Critical couplings of the tail 1/r⁸ + 1/r¹⁰ outside a hard core, from Birman–Schwinger traces

In the continuum in three dimensions, H = −∇² − g v(r) (ħ = 1, mass ½), with v(r) = 1/r⁸ + 1/r¹⁰ outside a hard core at r = 1, where the wavefunction vanishes. Bound states with ℓ = 0 appear at couplings g₁ < g₂ < …. Bound the first two from the sums Tₙ = Σⱼ gⱼ⁻ⁿ, then repeat for ℓ = 1 and for ℓ = 2.

Bounds are rounded outwards (lower ones down, upper ones up). Percentages come from the printed numbers.

At zero energy the decaying radial function is f/r, with f″ = −g v f and f(∞) = 1. It fits the core when the Jost function D(g) = f(1) vanishes. In f = Σ(−g)ⁿfₙ, with f₀ = 1, the step from v fₙ to fₙ₊₁ turns r^(−p) into r^(2−p)/((p − 2)(p − 1)). With D = Σ(−g)ⁿdₙ:

v f₀ = 1/r⁸ + 1/r¹⁰
f₁ = 1/(42r⁶) + 1/(72r⁸)
d₁ = 1/42 + 1/72 = 19/504 ≈ 0.03769841
v f₁ = 1/(42r¹⁴) + 19/(504r¹⁶) + 1/(72r¹⁸)
f₂ = 1/(6552r¹²) + 19/(105840r¹⁴) + 1/(19584r¹⁶)
d₂ = 1/6552 + 19/105840 + 1/19584 = 71707/187125120 ≈ 0.0003832035
d₃ ≈ 1.777877×10⁻⁶, d₄ ≈ 4.703204×10⁻⁹, d₅ ≈ 8.028688×10⁻¹², d₆ ≈ 9.570518×10⁻¹⁵

Decimals are shown rounded, and later steps use unrounded values. D is the determinant Π(1 − g/gⱼ) of a positive kernel, so T₁ = d₁, T₂ = d₁T₁ − 2d₂, and so on by Newton's identities:

T₂ = 361/254016 − 71707/93562560 = 22973/35085960 ≈ 0.00065476333
T₃ = 436487/17683323840 − 1362433/94311060480 + 1343344027/251862926515200 ≈ 0.000015571006
T₄ ≈ 5.8700222×10⁻⁷ − 2.5090760×10⁻⁷ + 6.7023147×10⁻⁸ − 1.8812817×10⁻⁸ ≈ 3.8430495×10⁻⁷
T₅ ≈ 9.5477515×10⁻⁹, T₆ ≈ 2.3751717×10⁻¹⁰

Positivity means Tₙ^(−1/n) < g₁ < Tₙ₋₁/Tₙ. By Bonferroni's inequalities, the first zero of D cut off at order n is a lower bound for odd n and an upper one for even n. A validated node count gives 40.1843943 < g₁ < 40.1843945, and brackets give each printed bound's relative error, from the middle of that interval.

n | Tₙ^(−1/n) | Tₙ₋₁/Tₙ | zero at order n
1 | 26.5 (34%) | none | 26.5 (34%)
2 | 39.0 (2.9%) | 57.6 (43%) | none
3 | 40.04 (0.36%) | 42.1 (4.8%) | 39.45 (1.8%)
4 | 40.163 (0.053%) | 40.52 (0.84%) | 40.241 (0.14%)
5 | 40.1809 (0.0087%) | 40.251 (0.17%) | 40.1816 (0.0070%)
6 | 40.18378 (0.0015%) | 40.199 (0.036%) | 40.184491 (0.00024%)

Four traces also define a 2×2 Ritz problem, (T₁ − gT₂)(T₃ − gT₄) = (T₂ − gT₃)², or g² − 467.9571g + 17256.61 = 0. Its roots G₁ ≈ 40.35687 and G₂ ≈ 427.60 give g₁ ≤ 40.36, 1.9 times closer than T₃/T₄, and g₂ ≤ 428. Taking G₂⁻⁴ ≈ 2.99×10⁻¹¹ out of T₄ raises that trace's bound from 40.16344 to g₁ ≥ 40.16423, which removes 3.8% of its error. Taking G₁⁻² ≈ 0.00061400 out of T₂ gives g₂ ≥ 156, which is 18% below the node count's g₂ ≈ 189.60.

For ℓ = 1, the divisor is (p − 2)(p + 1):
v f₀ = 1/r⁸ + 1/r¹⁰
f₁ = 1/(54r⁶) + 1/(88r⁸)
d₁ = 1/54 + 1/88 = 71/2376 ≈ 0.02988215
v f₁ = 1/(54r¹⁴) + 71/(2376r¹⁶) + 1/(88r¹⁸)
f₂ = 1/(9720r¹²) + 71/(565488r¹⁴) + 1/(26752r¹⁶)
d₂ = 1/9720 + 71/565488 + 1/26752 ≈ 0.0002658163
d₃ ≈ 1.122703×10⁻⁶, d₄ ≈ 2.762037×10⁻⁹
T₂ = 5041/5645376 − 1028161/1933968960 ≈ 0.0003613106
T₃ ≈ 0.000010796738 − 7.943164×10⁻⁶ + 3.368110×10⁻⁶ ≈ 6.221684×10⁻⁶
T₄ ≈ 1.859173×10⁻⁷ − 9.604224×10⁻⁸ + 3.354879×10⁻⁸ − 1.104815×10⁻⁸ ≈ 1.123757×10⁻⁷
Then g² − 586.3494g + 29248.05 = 0, so 54.619 ≤ g₁ ≤ 55.06 and, from T₂, 178 ≤ g₂ ≤ 532.

For ℓ = 2, the divisor is (p − 2)(p + 3):
v f₀ = 1/r⁸ + 1/r¹⁰
f₁ = 1/(66r⁶) + 1/(104r⁸)
d₁ = 1/66 + 1/104 = 85/3432 ≈ 0.02476690
v f₁ = 1/(66r¹⁴) + 85/(3432r¹⁶) + 1/(104r¹⁸)
f₂ = 1/(13464r¹²) + 85/(912912r¹⁴) + 1/(34944r¹⁶)
d₂ = 1/13464 + 85/912912 + 1/34944 = 10429/53209728 ≈ 0.0001959980
d₃ ≈ 7.602052×10⁻⁷, d₄ ≈ 1.748810×10⁻⁹
T₂ = 7225/11778624 − 10429/26604864 = 11699/52840216 ≈ 0.0002214033
T₃ = 58495/10667507136 − 52145/10742105088 + 890351849/390399774336000 ≈ 2.909827×10⁻⁶
T₄ ≈ 7.206740×10⁻⁸ − 4.339461×10⁻⁸ + 1.882793×10⁻⁸ − 6.995239×10⁻⁹ ≈ 4.050548×10⁻⁸
Then g² − 716.5332g + 46008.21 = 0, so 70.49 ≤ g₁ ≤ 71.31 and, from T₂, 201 ≤ g₂ ≤ 646.

In these two cases node counts give g₁ ≈ 54.670 and 70.597, and g₂ ≈ 221.73 and 255.17, so g₂/g₁ goes from 4.72 to 4.06 and 3.61. Bargmann's 1/T₁ now falls short of g₁ by 39% and 43%, and T₂^(−1/2) by 3.8% and 4.8%. Since 71.31 < 156, the first ℓ = 2 level binds before the second ℓ = 0 level.